Onsager's bound for 52 ions in an anisotropic harmonic trap

52 classical point ions move in three dimensions: 40 of kind A (charge q = 1) and 12 of kind B (charge q = 8). A pair at distance r has the energy qq′/r, and the trap gives each particle q(x² + 2y² + 9z²)/2. Enclose the lowest energy E₀.

Bounds are rounded outwards (lower ones down, upper ones up), and the balanced spring constants down. Gaps come from the printed bounds.

Onsager's idea is to smear each charge over a ball of radius a. By Newton's theorem that can only lower the repulsions, and it adds the self-energy 3q²/(5a). The result is a charged fluid, whose energy is convex in its density, so it can't lie below the fluid's equilibrium.

The fluid. A uniform ellipsoid with charge Q = 136 cancels the trap if its semi-axes have the product 3Q/12 = 34 and its depolarizing factors are 1/12, 1/6 and 3/4. The semi-axes X, Y, Z = 7.18096, 4.37845, 1.08138 balance spring constants of 0.99999, 1.99998, 8.99995, just below the true ones, which keeps the bound valid. Its energy is 0.9Q² R_F(X², Y², Z²) = 16646.4 × 0.2461563 ≈ 4097.62, with Carlson's elliptic integral.

Smearing also raises a particle's trap energy by (6/5)qa². The two costs are least at a³ = (1/4)q, when the ball has the fluid's density, and then total 0.9q²/a. The table uses the unrounded a.
kind | a | cost each | cost in all
A | 0.63 | 1.42866 | 57.15
B | 1.2599 | 45.71715 | 548.61
Subtracting 605.76 gives E₀ ≥ 3491.86.

The best of 300 numerical descents gives 3491.86 ≤ E₀ ≤ 3501.43. Smearing adds 33.65 to each of its second moments Σqx², which the table compares with the fluid's.
axis | fluid's edge | farthest particle | fluid's moment | crystal's | smeared crystal's
x | 7.18 | 6.42 | 1403 | 1352 | 1386
y | 4.38 | 3.87 | 521.4 | 475.0 | 508.7
z | 1.08 | 0.65 | 31.81 | 3.575 | 37.23

Overlapping balls account for 4.9% of the gap (uncertified, from unrounded values): 29 AA pairs within 1.26, the closest at 0.91 (0.8%); 64 AB pairs within 1.89, the closest at 1.59 (1.5%) and 17 BB pairs within 2.52, the closest at 2.14 (2.6%). The rest is the smeared crystal's energy above the fluid's. Relative to the correlation energy, 596.2, by which the crystal undercuts the 4097.62 of the fluid, the gap is 1.6%. Other shapes, each at its best size, do no better:
smearing | lower bound | gap
hollow spheres | 3461.6 | 6.7%
Gaussian clouds | 3471.3 | 5.1%
balls of one radius, 1.141 | 3460.2 | 6.9%

By the virial theorem the trap holds a third of E₀, so in any ground state its energy is between 1163.95 and 1167.15.